Casimir inequalities for the spin-(1, ½) Heisenberg comb

Each cell n ∈ ℤ has spins aₙ and bₙ of lengths 1 and ½ (ħ = 1), and

H = Σₙ [2 aₙ·aₙ₊₁ + 3 aₙ·bₙ].

Bound the ground-state energy per cell, e, in exact rationals by adding angular momenta.

Bounds and percentage ranges are rounded outwards (lower ends down, upper ends up), but a fraction's decimal after ≈ is rounded to the nearest. The gap and percentages come from the printed bounds.

Averaged over n, let x = ⟨aₙ·aₙ₊₁⟩ and y = ⟨aₙ·bₙ⟩, so that e = 2x + 3y. A block here is two groups of spins, with one coupling inside each and one between them. The pairs in a group of total length A add up to [A(A + 1) − Σs(s + 1)]/2, and groups of lengths A ≥ B have a scalar product in [−B(A + 1), AB]. A block's lowest level is a linear inequality on the means, and a linear program combines these.

Single bonds give x ≥ −2 and y ≥ −1, so e ≥ −4 − 3 = −7.

Blocks of three spins:
- a₂·(a₁ + a₃) ≥ −1×(2 + 1), so x ≥ −3/2 (the last optimum had −2).
Then e = 2x + 3y ≥ −3 − 3 = −6. An optimal point is x = −3/2, y = −1.

Blocks of four spins:
- a₂·(a₁ + b₂ + a₃) ≥ −1×(5/2 + 1), so 2x + y ≥ −7/2 (was −4).
Then e = (2x + y) + 2y ≥ −7/2 − 2 = −11/2 = −5.5. An optimal point is x = −5/4, y = −1. Such blocks of five or six gain nothing in x and y alone.

All two-group blocks of up to six among seven consecutive spins (ordered a₁, b₁, a₂, …), with 10 unknowns, stay at −11/2.

From above, take products of blocks in which two groups at full length are coupled to their least total spin. The projection theorem gives the moments, and a bond between blocks has their product. Periods of 1, 2, 3 and 4 cells were searched.
- Single spins, repeated every two cells: point a₁, b₂ up and b₁, a₂ down. Then x = −1 and y = −1/2, so e ≤ −7/2 = −3.5.
- Pairs, repeated every two cells: couple a₁ with b₁ to total spin ½, pointing up, so that ⟨a₁·b₁⟩ = −1, ⟨aᶻ₁⟩ = 2/3 and ⟨bᶻ₁⟩ = −1/6; likewise a₂ with b₂, pointing down. Then x = −4/9 and y = −1, so e ≤ −35/9 ≈ −3.8889.
- Up to five spins, repeated every two cells: couple a₁ + b₂ (spin 3/2) with b₁ + a₂ (spin 3/2) to a singlet, so that, for example, ⟨a₁·a₂⟩ = −5/3, ⟨b₁·b₂⟩ = −5/12 and ⟨a₁·b₁⟩ = −5/6. Then x = (−5/3 + 0)/2 = −5/6 and y = −5/6, so e ≤ −25/6 ≈ −4.1667.

Numerically, weighted clusters of 10 spins certify e ≥ −5.012 (0.3 s for the best cluster tried), and a matrix-product state of bond dimension 32 certifies e ≤ −4.922 (0.7 s). The gap between the rational bounds −11/2 and −25/6 is 1.33, about 27% of |e| ≈ 4.922. By the numerical bounds, the rational lower bound's own error is 36 to 44% of that gap.

The matrix-product state has x = −1.099 and y = −0.908 (uncertified). Its excess over −11/2 is the sum of each inequality's slack times its multiplier:

inequality | slack | multiplier | product
2x + y ≥ −7/2 | 0.394 | 1 | 0.394
y ≥ −1 | 0.092 | 2 | 0.184

These products, from the rounded means, add up to 0.578.

With coupling J on the y bonds, e = 2x + Jy. The inequalities above give:

J | optimal x, y | e ≥
0 to 1 | −3/2, −1/2 | −3 − (1/2)J
1 to 8 | −5/4, −1 | −5/2 − J